Random isotopes in a harmonic triangular tube: the zero-point energy

Atoms of mass 1 on the infinite triangular tube (three legs, joined by a triangle of rungs at every step) have one displacement x each. A site has 2 leg bonds and 2 rung bonds. A bond costs ½K(x_i − x_j)², with K = 1 (leg) and 2 (rung), and each site has a tether 2x². Independently, with probability 3/4, each atom has its mass multiplied by 3.
Bound the quantum ground-state energy per atom, e, with ħ = 1.

Bounds and ranges, including those in percent, are rounded outwards (lower ends down, upper ends up). Gaps and other percentages come from the printed bounds.

Let ξ = 1 or 1/3 be the factor on an atom's inverse mass, so that ξ_k = ⟨ξᵏ⟩ = 1/2, 1/3, 5/18, 7/27, 41/162. With D the force-constant matrix in mass-weighted coordinates, e = ½ tr √D per atom. This is 1.558018 to 1.558019 if every ξ = 1, and 0.899522 to 0.899523 if every ξ = 1/3. It is jointly concave in the ξ's and, as a trace norm, jointly convex in their square roots. By Jensen's inequality, the uniform crystal with ξ = 1/2 gives e ≤ 1.1017, and that with ξ = 0.4665 ≤ ⟨√ξ⟩² gives e ≥ 1.0641. The latter is also the energy of two pure domains, up to rounding.

At most μ₀ = 1 mode per atom can have ω > 0. The moments μ_k = tr Dᵏ per atom are sums over closed walks on the atoms. Staying has the weight 10/m, and stepping along a bond −K/m. Using one atom j times brings a factor ξ_j:
μ₁ = 10ξ₁ = 5
μ₂ = 100ξ₂ + 10ξ₁² = 215/6
μ₃ = 1000ξ₃ + 300ξ₁ξ₂ − 16ξ₁³ = 2932/9
μ₄ = 10000ξ₄ + 4000ξ₁ξ₃ + 2034ξ₂² − 508ξ₁²ξ₂ + 32ξ₁⁴ = 90013/27
μ₅ = 100000ξ₅ + 50000ξ₁ξ₄ + 51700ξ₂ξ₃ − 4700ξ₁²ξ₃ − 5020ξ₁ξ₂² + 1440ξ₁³ξ₂ − 160ξ₁⁵ = 5836355/162

Now 2e sums ω over the modes, and μ_k sums ω²ᵏ. By Hölder's inequality, e ≤ ½√(μ₀μ₁) ≤ 1.1181 and e ≥ ½√(μ₁³/μ₂) ≥ 0.9338. Polynomials that are nonnegative for ω ≥ 0 and have no odd power beyond ω, summed over the modes, do better:
(ω − 2)²(ω − 3)²(ω² + 10ω + 31) = ω⁶ − 32ω⁴ + 583ω² − 1500ω + 1116 ≥ 0, so 3000e ≤ 1116μ₀ + 583μ₁ − 32μ₂ + μ₃, or e ≤ 1.0701.
ω(ω − 2)²(ω − 3)²(31ω³ + 310ω² + 1111ω + 1500) = 31ω⁸ − 842ω⁶ + 8623ω⁴ − 50004ω² + 54000ω ≥ 0, so 108000e ≥ 50004μ₁ − 8623μ₂ + 842μ₃ − 31μ₄, or e ≥ 1.0369.

Such polynomials with n double roots need the moments up to μ_2n, and the best roots are Gauss nodes. The moments are exact, from an expansion in the fluctuations of ξ with the listed number of terms.
n | μ_2n/μ_(2n−1) | terms | e ≥ | e ≤ | gap/upper bound | seconds from n − 1 to n
2 | 10.2 | 332 | 1.0490 | 1.0682 | 1.8% | 0.003
3 | 11.1 | 1648 | 1.0596 | 1.0654 | 0.54% | 0.005
4 | 11.4 | 7348 | 1.06381 | 1.06475 | 0.088% | 0.01
5 | 11.7 | 29862 | 1.064457 | 1.064688 | 0.022% | 0.04
6 | 11.8 | 116006 | 1.064611 | 1.064674 | 0.0059% | 0.2
8 | 12.1 | 1586926 | 1.064667 | 1.064671 | 0.00038% | 5
In all, 1.064667 ≤ e ≤ 1.064671.

The random mixture lies 0.048% to 0.050% above two pure domains, so zero-point motion strictly favours demixing. At other probabilities, with n = 7:
probability | μ₁ | μ₂ | e ≥ | e ≤ | excess over domains
0.1 | 28/3 | 4492/45 | 1.492425 | 1.492428 | 0.017% to 0.018%
0.25 | 25/3 | 1525/18 | 1.393924 | 1.393931 | 0.037% to 0.039%
0.5 | 20/3 | 60 | 1.229466 | 1.229478 | 0.056% to 0.058%
0.9 | 4 | 21.6 | 0.965609 | 0.965623 | 0.024% to 0.027%